Band bottom of a centred rectangular array of quantum dots with plane group cm

A particle in the infinite continuum has H = −∇²/(4π²) + V. The cell is spanned by perpendicular vectors of lengths 1 and 0.8, with the extra translation (1/2, 1/2). With centres in fractional coordinates, V = −2 in squares of side 0.14 (parallel to the axes) centred at (1/4, 1/4) and (1/4, 3/4); V = −2 in a square of side 0.12 (parallel to the axes) centred at (0, 0.9); and V = 0 elsewhere. Bound its least energy E₀.

Bounds are rounded outwards (lower ones down, upper ones up), and each term in a sum's upper bound is rounded up. Percentage widths come from the printed numbers.

The squares fill f = 4×0.14²/0.8 ≈ 0.09800 and 2×0.12²/0.8 ≈ 0.03600 of the cell. So ⟨V⟩ ≈ −0.26800, its variance is σ² ≈ 0.4642, and −2 ≤ E₀ ≤ −0.2680. Wave vectors are listed in the reciprocal basis, so exp(2πi G·r) is periodic for integers G = (h, j) with h + j even, and |G|² = h² + 1.5625j². The ground state is periodic, and every wave but the constant has kinetic energy t = |G|² ≥ 2.5625. Temple's bound is ⟨V⟩ − σ²/(2.5625 − 2 − ⟨V⟩) ≥ −0.827. Capping all those t at 2.5625 lowers H to 2.5625 + V minus 2.5625 times the projector on the constant. So E is a lower bound if 2.5625 + V − E is positive, with harmonic mean at least 2.5625. At E = −0.5939 that mean is 1/(0.098/1.1564 + 0.036/1.1564 + 0.866/3.1564) ≈ 2.56253.

The Fourier coefficients are V(G) = Σ V f F S, where F is the product of sin x/x at x = π × side × each Cartesian component of G, and S is the mean of exp(−2πi G·r) over the centres. Let w sum |V(G)|² over a set of equivalent G, so that by Parseval the w total σ². Off the constant, H ≥ t − 2, so by the Schur complement any E below 0.5625 with Σ w/(t − 2 − E) ≤ ⟨V⟩ − E is a lower bound. Try E = −0.3358, with F and w calculated from unrounded values:

G | count | t | F | S | w | w/(t − 1.6642) ≤
(1, 1) | 4 | 2.5625 | 0.920, 0.941 | 0, 0.809 + 0.588i | 0.01835 | 0.02043
(2, 0) | 2 | 4 | 0.876, 0.908 | −1, 1 | 0.0226 | 0.00968
(0, 2) | 2 | 6.25 | 0.810, 0.858 | −1, 0.309 + 0.951i | 0.04596 | 0.01003
(2, 2) | 4 | 10.25 | 0.710, 0.779 | 1, 0.309 + 0.951i | 0.1093 | 0.01274
(3, 1) | 4 | 10.5625 | 0.698, 0.771 | 0, 0.809 + 0.588i | 0.0123 | 0.00139
(1, 3) | 4 | 15.0625 | 0.585, 0.682 | 0, −0.309 + 0.951i | 0.00965 | 0.00073
(4, 0) | 2 | 16 | 0.558, 0.662 | 1, 1 | 0.04935 | 0.00345
(4, 2) | 4 | 22.25 | 0.452, 0.568 | −1, 0.309 + 0.951i | 0.02918 | 0.00142

The remaining 0.1675, or 36% of σ², has t ≥ 23.0625 and adds at most 0.00783. The total, 0.06770, is under ⟨V⟩ − E ≥ 0.06779, so E₀ ≥ −0.3358, which beats −0.5939.

Now keep all waves below t = Λ, and write [g] for a function's matrix in them. Schur's bound subtracts ([V²] − [V]²)/(Λ − 2 − E) from [V]. Capping the kinetic energy at Λ replaces [V] by [1/(Λ + V − E)]⁻¹ − Λ + E, since a positive g is at least [1/g]⁻¹. Either way, E is a lower bound if t plus that matrix has no eigenvalue below E.

waves | Λ | Ritz (upper) | Schur | capped | width/(⟨V⟩ − E₀) | time
1 | 2.56 | −0.26 | −0.66 | −0.60 | 768% | 4 ms
9 | 10.25 | −0.288 | −0.340 | −0.336 | 108% | 5 ms
23 | 22.25 | −0.306 | −0.320 | −0.319 | 29% | 7 ms
67 | 56.25 | −0.3116 | −0.3140 | −0.3140 | 5.4% | 18 ms
199 | 160 | −0.31212 | −0.31262 | −0.31262 | 1.1% | 0.1 s
593 | 478 | −0.312263 | −0.312358 | −0.312358 | 0.21% | 2.3 s

So −0.312358 ≤ E₀ ≤ −0.312263. The table's percentages take ⟨V⟩ − E₀ as 0.044263. From 67 waves on, the width falls about as Λ^−1.5. The Ritz state has kinetic energy 0.049, and 13% and 4.7% of its weight in the two sets of squares, which fill 9.8% and 3.6%.

Second-order perturbation theory has Σw/t ≈ 0.00716 + 0.00565 + 0.00735 + 0.01066 + 0.00116 + 0.00064 + 0.00308 + 0.00131, plus at most 0.00727. Its energy, in [−0.3123, −0.3050], isn't placed on either side of E₀ by these bounds.

At other strengths:

V scaled by | ⟨V⟩ | capped, one wave | E₀ from 199 waves
−1 | 0.2680 | 0.1558 | [0.23211, 0.23244]
0.25 | −0.0670 | −0.0802 | [−0.06957, −0.06954]
1 | −0.2680 | −0.5939 | [−0.31262, −0.31212]
4 | −1.0720 | −5.9029 | [−2.023, −2.010]